Bounds on ground-state correlations in the spinless t–V model on a chain with pentagons, hexagons and four sites per cell at n = 5/8

Spinless fermions move on an infinite one-dimensional lattice with sites A, B, C and D in each cell. Each cell's bonds, with the far end's cell offset in brackets, are of five types:
  α: A–B
  β: B–D, C–B(1)
  γ: C–D
  δ: A–A(1)
  ζ: D–C(1)
Each site has three bonds.

  H = Σ_bonds [−t T_ij + V n_i n_j],

with T_ij = c†_i c_j + h.c. and n_i = c†_i c_i. Here t = 1 and V = −1. There are n = 5/8 fermions per site, or 5/2 per cell, and e is the ground-state energy per site. What can be proved about ⟨n(D0) n(C1)⟩ and ⟨T(B0,D0)⟩ and about other local means, in any ground state averaged over the translations and point symmetries of H? Sites are named by position, so B1 is site B of cell 1.

Bounds and proved ranges are rounded outwards (lower ends down, upper ends up). Percentages and ratios come from the printed numbers.

The state's expectation values (moments) have the given density, and obey four more kinds of constraint. Minimizing and maximizing a mean over all symmetric moments that do so is a semidefinite program, whose dual certifies the range.

Positivity: ⟨O†O⟩ ≥ 0 for every O on one bond, and for all linear combinations of the following. Operators are taken from windows: those of radius 0 to 3, counted in bonds, around the site B0 hold 1, 4, 10 and 18 sites. The largest supplies c_i. That of radius 2 supplies n_i; c†_i c_j; c_i c_j; ñ_i c_j; ñ_i c_l. Here a pair i, j is a bond; l is two bonds from i; ñ_i = n_i − ½. Adjoints are included. These involve 723 moments and give e ≥ −1.2542.

Energy: a ground state lies below every trial state. Uncorrelated sites, filled at random, have energy −75/128. A Hartree–Fock state with about equal densities on equivalent sites gives e ≤ −1.2066. Matrix-product states of bond dimension 16, 40 and 100 give e ≤ −1.2120, −1.2195 and −1.2208. So the moments' energy is held below −1.2208.

Stationarity: ⟨[H, O]⟩ = 0 for every number-conserving O. A search among O of low degree gave 15 independent equations with no new moments, raising the bound to −1.2539. Examples follow.
O = c†_i c_j − h.c., with i = D1, j = B1, gives after merging equivalent terms
  −2⟨n(B1)⟩ + 2⟨n(C1)⟩ + ⟨T(A1,D1)⟩ − ⟨T(B1,C1)⟩ − ⟨T(B1,C2)⟩ + ⟨T(C0,D1)⟩ + ⟨n(A1) T(B1,D1)⟩ − ⟨n(C1) T(B1,D1)⟩ − ⟨n(C2) T(B1,D1)⟩ + ⟨n(C0) T(B1,D1)⟩ = 0.
From the best trial state's unrounded means these terms are about −1.2545, 1.2468, −0.0459, 0.1467, 0.1165, −0.2099, 0.3124, −0.3406, −0.3285 and 0.3571, with sum 0.0001. Without stationarity, the moments found at the lowest and highest ⟨n(D0) n(C1)⟩ make it −0.33 and 0.40.
O = c†_i c_j − h.c., with i = B0, j = A0, gives after merging equivalent terms
  −2⟨n(A0)⟩ + 2⟨n(B0)⟩ − 2⟨T(A0,D0)⟩ + 2⟨T(B0,A1)⟩ − 2⟨n(D0) T(A0,B0)⟩ + 2⟨n(A1) T(A0,B0)⟩ = 0.
From the best trial state's unrounded means these terms are about −1.25, 1.25, 0.09, −0.09, −0.45 and 0.45, which cancel to two decimals.

Stability: the state is a ground state of H − μN for some chemical potential μ, so ⟨O†[H − μN, O]⟩ ≥ 0. This is imposed for linear combinations of one-site operators from the window of radius 2. Since μ is unknown, they have to conserve N. For Hermitian O it is the sum rule ⟨[O, [H, O]]⟩ ≥ 0:
  O = n(D0) gives ⟨T(B0,D0)⟩ + ⟨T(C0,D0)⟩ + ⟨T(D0,C1)⟩ ≥ 0.

The table has the proved ranges as constraints are added, and then as some are weakened again.
constraints | ⟨n(D0) n(C1)⟩ | ⟨T(B0,D0)⟩ | seconds
single bonds and energy | 0.000 to 0.899 | −0.146 to 1.000 | 0.1
positivity and energy | 0.174 to 0.573 | 0.264 to 0.629 | 3
+ stationarity | 0.221 to 0.526 | 0.301 to 0.585 | 3
+ stability | 0.221 to 0.526 | 0.301 to 0.585 | 3
all four, with the mean-field ceiling −1.2066 | 0.189 to 0.561 | 0.259 to 0.599 | 3
no energy ceiling | 0.000 to 0.881 | −0.075 to 0.659 | 3
no energy ceiling and no stability | 0.000 to 0.889 | −0.676 to 0.660 | 3
For ⟨n(D0) n(C1)⟩, stationarity narrows the range by 24%. With no ceiling it is 2.9 times as wide. For ⟨T(B0,D0)⟩, stationarity narrows the range by 22%. With no ceiling it is 2.6 times as wide, and there stability cuts 45% of the range.

With all constraints, the proved ranges are these, beside uncertified values.
mean | bonds apart | proved range | best trial state | mean field
⟨n(B0)⟩ | 0 | 0.519 to 0.731 | 0.627 | 0.629
⟨n(A0)⟩ | 0 | 0.449 to 0.801 | 0.626 | 0.625
⟨n(C0)⟩ | 0 | 0.538 to 0.707 | 0.623 | 0.623
⟨T(B0,D0)⟩ | 1 | 0.301 to 0.585 | 0.502 | 0.519
⟨T(C0,D0)⟩ | 1 | 0.240 to 0.620 | 0.487 | 0.498
⟨T(A0,A1)⟩ | 1 | 0.186 to 0.620 | 0.486 | 0.511
⟨T(A0,B0)⟩ | 1 | 0.182 to 0.607 | 0.353 | 0.346
⟨T(D0,C1)⟩ | 1 | 0.224 to 0.637 | 0.424 | 0.427
⟨T(C0,C1)⟩ | 2 | −0.321 to 0.133 | −0.090 | −0.088
⟨n(D0) n(C1)⟩ | 1 | 0.221 to 0.526 | 0.363 | 0.343
⟨n(C0) n(D0)⟩ | 1 | 0.249 to 0.515 | 0.345 | 0.327
⟨n(B0) n(D0)⟩ | 1 | 0.266 to 0.474 | 0.343 | 0.325
⟨n(A0) n(A1)⟩ | 1 | 0.141 to 0.648 | 0.351 | 0.325
⟨n(A0) n(B0)⟩ | 1 | 0.244 to 0.527 | 0.384 | 0.363
⟨n(C0) n(C1)⟩ | 2 | 0.252 to 0.540 | 0.379 | 0.387
⟨n(C0) n(D1)⟩ | 2 | 0.248 to 0.531 | 0.370 | 0.375

The ranges exclude none of the mean-field values. The energy itself is known to 5.2% of the 0.6349 gained over the uncorrelated sites: −1.2539 ≤ e ≤ −1.2208.